Classical spins with compass terms on the square lattice, with J₁ and K₁

The infinite square lattice consists of the integer points (x, y), with metric R² = x² + y². Each site has a classical unit vector S in three dimensions, and each pair of class 1 has the energy J₁ S·S′ + K₁(n·S)(n·S′). For the separation (x, y) from S to S′, n is the shortest integer vector along (x, y, 0).

class | R² | example | pairs per site
1 | 1 | (0,0) to (1,0) | 2

Bound the ground-state energy per site, E₀, for (J₁, K₁) = (−5, 1), (1, 3), (1, −5) and (−2, 5).

Lower bounds given as decimals are rounded down. Gaps come from the printed bounds.

The Luttinger–Tisza method relaxes |S| = 1 on every site to ⟨|S|²⟩ = 1 on average. The energy is then a quadratic form in Fourier modes, so E₀ ≥ min λ(k), where λ is the lowest eigenvalue of Λ = ½ Σ M e^(ik·r), summed over the separations r, with M the matrix of a bond S·MS′. Here k·r = ux + vy. The nonzero upper entries are
Λ(x,x) = J₁(cos u + cos v) + K₁ cos u
Λ(y,y) = J₁(cos u + cos v) + K₁ cos v
Λ(z,z) = J₁(cos u + cos v)

Symmetric points of the zone, with some exact eigenvalues, are:
k₁ = (0°, 0°): 2J₁, 2J₁ + K₁ (×2)
k₂ = (180°, 0°): −K₁, 0, K₁
k₃ = (180°, 180°): −2J₁ − K₁ (×2), −2J₁

For (−5, 1), the largest singular value of M is 5 in class 1, so term by term E₀ ≥ −2·5 = −10.
In floating point, λ = −10, −1, 9 at the symmetric points. The least found is −10, at k₁.
Parallel spins along (0,0,−1) have energies per site, coupling by coupling, of (−10, 0) and E = −10. So E₀ = −10.

For (1, 3), the largest singular value of M is 4 in class 1, so term by term E₀ ≥ −2·4 = −8.
Here λ = 2, −3, −5 at the symmetric points. The least found is −5, at k₃. A grid of N steps along each reciprocal period misses at most B(2π/N)²/8, where B sums bounds on Λ's second derivatives in those phases. With B = 8, the grids N = 8, 64, 8192 (refined only where needed, in interval arithmetic) each have the least λ = −5, and so prove E₀ ≥ −5.62, −5.0097, −5.0001.
Collinear spins with periods (1,1), (1,−1), pointing along [1,0,0] at (0,0); [−1,0,0] at (1,0), have energies (−2, −3) and E = −5. So −5.0001 ≤ E₀ ≤ −5. Relative to the size of the upper bound, the gaps were 60% (terms) and 0.0020% (Luttinger–Tisza, all from the grid and rounding).

For (1, −5), the largest singular value of M is 4 in class 1, so term by term E₀ ≥ −2·4 = −8.
Here λ = −3, −5, −2 at the symmetric points. The least found is −5, at k₂. With B = 8, the grids N = 8, 64, 8192 each have the least λ = −5, and so prove E₀ ≥ −5.62, −5.0097, −5.0001.
Collinear spins with periods (1,0), (0,2), pointing along [−1,0,0] at (0,0); [1,0,0] at (0,1), have energies (0, −5) and E = −5. So −5.0001 ≤ E₀ ≤ −5. The gaps were 60% (terms) and 0.0020% (Luttinger–Tisza, all from the grid and rounding).

For (−2, 5), the largest singular value of M is 3 in class 1, so term by term E₀ ≥ −2·3 = −6.
Here λ = −4, −5, −1 at the symmetric points. The least found is −5, at k₂. With B = 6, the grids N = 8, 64, 8192 each have the least λ = −5, and so prove E₀ ≥ −5.47, −5.0073, −5.0001.
Collinear spins with periods (1,0), (0,2), pointing along [0,−1,0] at (0,0); [0,1,0] at (0,1), have energies (0, −5) and E = −5. So −5.0001 ≤ E₀ ≤ −5. The gaps were 20% (terms) and 0.0020% (Luttinger–Tisza, all from the grid and rounding).